Replacing the long-range repulsion in a C₈H₆ anion with one triangle and one pentagon by a short-range lower bound

The neutral parent is C₈H₆, with the SMILES [CH2]C1=CC([CH2])=C2C=C12. Its eight carbons, numbered in that order, have one π orbital each, and the nine bonds are 1–2–3–4–5, 6–7–8, 2–8, 4–6 and 6–8. The Hamiltonian is H = −t Σ hᵢⱼ + U Σ nᵢ↑nᵢ↓ + Σ Vᵢⱼ(nᵢ − 1)(nⱼ − 1), where hᵢⱼ = Σσ (c†ᵢσ cⱼσ + h.c.) hops along a bond. Here t = 2.4 eV and U = 11.26 eV. The geometry is idealized as flat, with bonds of 1.4 Å, regular rings and radial bonds from the rings. The last sum has each pair of atoms once. At r Å apart, Vᵢⱼ is Ohno's form U/√(1 + (Ur/14.4)²) rounded to 0.01 eV, which at the shortest distances gives 7.59 eV at 1.40 Å, 5.54 eV at 2.265 Å and 5.14 eV at 2.49 Å.

E₀ is the lowest energy of this finite Pariser–Parr–Pople model with nine π electrons. How much of the repulsion can a short-range model keep, while staying below it as an operator?

Bounds are rounded outwards (lower ones down, upper ones up), and the uniform repulsion W is rounded down. Errors come from the printed numbers, and those marked ≤ are rounded up.

Up to one-body terms the repulsion is ½Σᵢⱼ Vᵢⱼnᵢnⱼ, with Vᵢᵢ = U. Its rows for inequivalent atoms are:
atom 1: 11.26, 7.59, 5.14, 3.75, 2.83, 3.75, 3.54, 5.14
atom 2: 7.59, 11.26, 7.59, 5.54, 3.75, 5.54, 4.70, 7.59
atom 3: 5.14, 7.59, 11.26, 7.59, 5.14, 5.54, 4.00, 5.54
atom 6: 3.75, 5.54, 5.54, 7.59, 5.14, 11.26, 7.59, 7.59
atom 7: 3.54, 4.70, 4.00, 4.70, 3.54, 7.59, 11.26, 7.59

Put xᵢ = nᵢ − ρᵢ, with ρ = (1.22, 1.05, 1.3, 1.05, 1.22, 0.95, 1.26, 0.95) rounded from the symmetry-averaged density of H's numerical ground state and adjusted so that Σxᵢ = 0; all eigenvalues below are on such neutral vectors. If V − W is positive semidefinite on them, dropping ½x·(V − W)x can only lower the energy. This is Onsager's argument, and it leaves the repulsion W and a one-body potential. The simpler model's ground state, tried in the full H, also gives an upper bound. A uniform on-site W can be as large as V's least eigenvalue, 1.919 eV, whose charge pattern is (0.15, −0.51, 0.41, −0.51, 0.15, 0.30, −0.28, 0.30). With W = 1.91 eV, the dropped term's mean in H's numerical ground state is spread over V's eigenvectors as follows.

eigenvalue v | ⟨x²⟩ along it | ½(v − 1.91)⟨x²⟩
1.919 | 0.6762 | 0.003
2.166 | 0.6703 | 0.086
3.597 | 0.4199 | 0.354
3.840 | 0.4859 | 0.469
5.896 | 0.3170 | 0.632
10.868 | 0.1372 | 0.615
11.814 | 0.1532 | 0.759

A small semidefinite program then chooses, for each of three ranges, a W that is positive semidefinite on neutral vectors and makes that mean nearly least, and V − W ⪰ 0 is checked exactly after rounding. The table has one entry of each symmetry class where some W isn't 0.

atom or pair | V | W on-site | W up to one bond | W up to two bonds
1 | 11.26 | 5.75 | 5.17 | 8.43
2 | 11.26 | 0.14 | 3.85 | 6.59
3 | 11.26 | 4.08 | 4.73 | 7.51
6 | 11.26 | 2.88 | 5.13 | 6.59
7 | 11.26 | 2.52 | 7.24 | 7.01
1–2 | 7.59 | 0 | 1.38 | 3.84
2–3 | 7.59 | 0 | 1.36 | 3.38
2–8 | 7.59 | 0 | 1.00 | 2.92
6–7 | 7.59 | 0 | 2.97 | 3.13
6–8 | 7.59 | 0 | 2.07 | 2.92
1–3 | 5.14 | 0 | 0 | 1.85
1–8 | 5.14 | 0 | 0 | 1.39
2–4 | 5.54 | 0 | 0 | 0.87
2–6 | 5.54 | 0 | 0 | 0.87
2–7 | 4.70 | 0 | 0 | 0.24
3–6 | 5.54 | 0 | 0 | 1.33

Each interacting model's energy is certified by Cholesky factorization in every spin sector, in about 5.6 s. The best determinant found gives −6.4634 eV, which is 0.7419 eV above the last row's upper bound. Errors are measured from that bound, as shares of this correlation energy.

W | largest eigenvalue of V − W | dropped term's mean in H's state | Σ⟨nᵢ↑nᵢ↓⟩ in the simpler model | E₀ ≥ | E₀ ≤ | lower bound's error
none (Hartree) | 11.81 | 5.648 | 2.60 | −14.7774 | −5.3969 | 1021%
uniform on-site | 9.90 | 2.918 | 2.41 | −11.1100 | −6.1902 | 526%
on-site | 8.98 | 1.847 | 2.28 | −9.5658 | −6.5709 | 318%
up to one bond | 5.72 | 0.887 | 2.12 | −8.1678 | −7.1087 | 130%
up to two bonds | 0.00 | 0.000 | 2.06 | −7.2054 | −7.2053 | ≤0.02%
all of V | 0.00 | 0.000 | 2.06 | −7.2054 | −7.2053 | –

A lower bound loses the dropped mean plus whatever the simpler model gains by relaxing: in the row “uniform on-site”, 2.918 + 0.9867 = 3.9047 eV. Cutting V off in the fluctuations x, while keeping the one-body potential, isn't safe. Taking U alone or U and the bonds' Vᵢⱼ as W leaves least eigenvalues of −9.34 and −11.50 eV in V − W, and gives energies of about 0.990 and −9.093 eV, the first of which is above E₀.